Ground state of 4 logarithmic charges on the interval (−1, 2) beside 3 fixed charges

4 classical unit charges move on the interval (−1, 2), with the pair energy −ln|x − x′|. Each also has the energy U(x) = −3 ln|x + 1| − 2 ln|x| − (1/2) ln|x − 2|, from a charge 3 fixed at −1, a charge 2 fixed at 0 and a charge 1/2 fixed at 2. Find the lowest energy E₀, and how many charges lie on each side of 0.

Bounds, including the cost of any other n, are rounded outwards (lower ones down, upper ones up). Gaps come from the printed bounds.

With the order fixed, and the number n of charges left of 0, every term is convex, so the energy lies above its tangent plane and a stationary point is that sector's minimum. Following Stieltjes, let y = Π(x − x_i). The force on x_i from the other mobile charges is y″/(2y′), and must equal U′ = −3/(x + 1) − 2/x − (1/2)/(x − 2). So (x³ − x² − 2x)y″ + (11x² − 15x − 8)y′ vanishes at all 4 zeros of y, and is a multiple of y. The leading power fixes the factor as 56x + λ, with λ still free.

Moving 56xy to the left leaves a tridiagonal eigenvalue problem for λ:
1 ↦ −56x
x ↦ −45x² − 15x − 8
x² ↦ −32x³ − 32x² − 20x
x³ ↦ −17x⁴ − 51x³ − 36x²
x⁴ ↦ −72x⁴ − 56x³
The leading minors of λ minus this matrix, by the three-term recursion, are
λ
λ² + 15λ − 448
λ³ + 47λ² − 868λ − 14336
λ⁴ + 98λ³ + 377λ² − 75884λ − 215040
λ⁵ + 170λ⁴ + 6481λ³ − 93484λ² − 4852352λ − 1835008

The last has 5 real roots. Each gives a y with a different n, as isolating its zeros in interval arithmetic shows, so every sector is covered. Σx and E use the unrounded zeros.
λ | Σx | zeros | n | E, at least
−102.092 | −1.77 | −0.746, −0.539, −0.333, −0.152 | 4 | 21.3739
−63.299 | 0.512 | −0.689, −0.443, −0.211, 1.855 | 3 | 7.8104
−29.494 | 2.5 | −0.609, −0.309, 1.511, 1.908 | 2 | −1.1044
−0.381 | 4.213 | −0.485, 1.13, 1.638, 1.93 | 1 | −6.0422
25.266 | 5.722 | 0.777, 1.3, 1.702, 1.942 | 0 | −7.392227
Each sector attains its E, so −7.392227 ≤ E₀ ≤ −7.392226, with n = 0. Any other n costs at least 1.3 more. For n = 0, y ≈ x⁴ − 5.722x³ + 11.89x² − 10.55x + 3.340.

Cluster bounds, for comparison. Averaging over all subsets of m charges, E is 12/(m(m − 1)) times the mean energy of a subset in the weaker field tU, with t = (m − 1)/3. The same equation gives a subset's minimum. The last column is the gap per pair, relative to the unit coupling.
m | t | best positions | minimum | factor | lower bound | gap
2 | 1/3 | 0.954, 1.905 | −1.69952 | 6 | −10.198 | 47%
3 | 2/3 | 0.84, 1.521, 1.93 | −4.14788 | 2 | −8.296 | 15%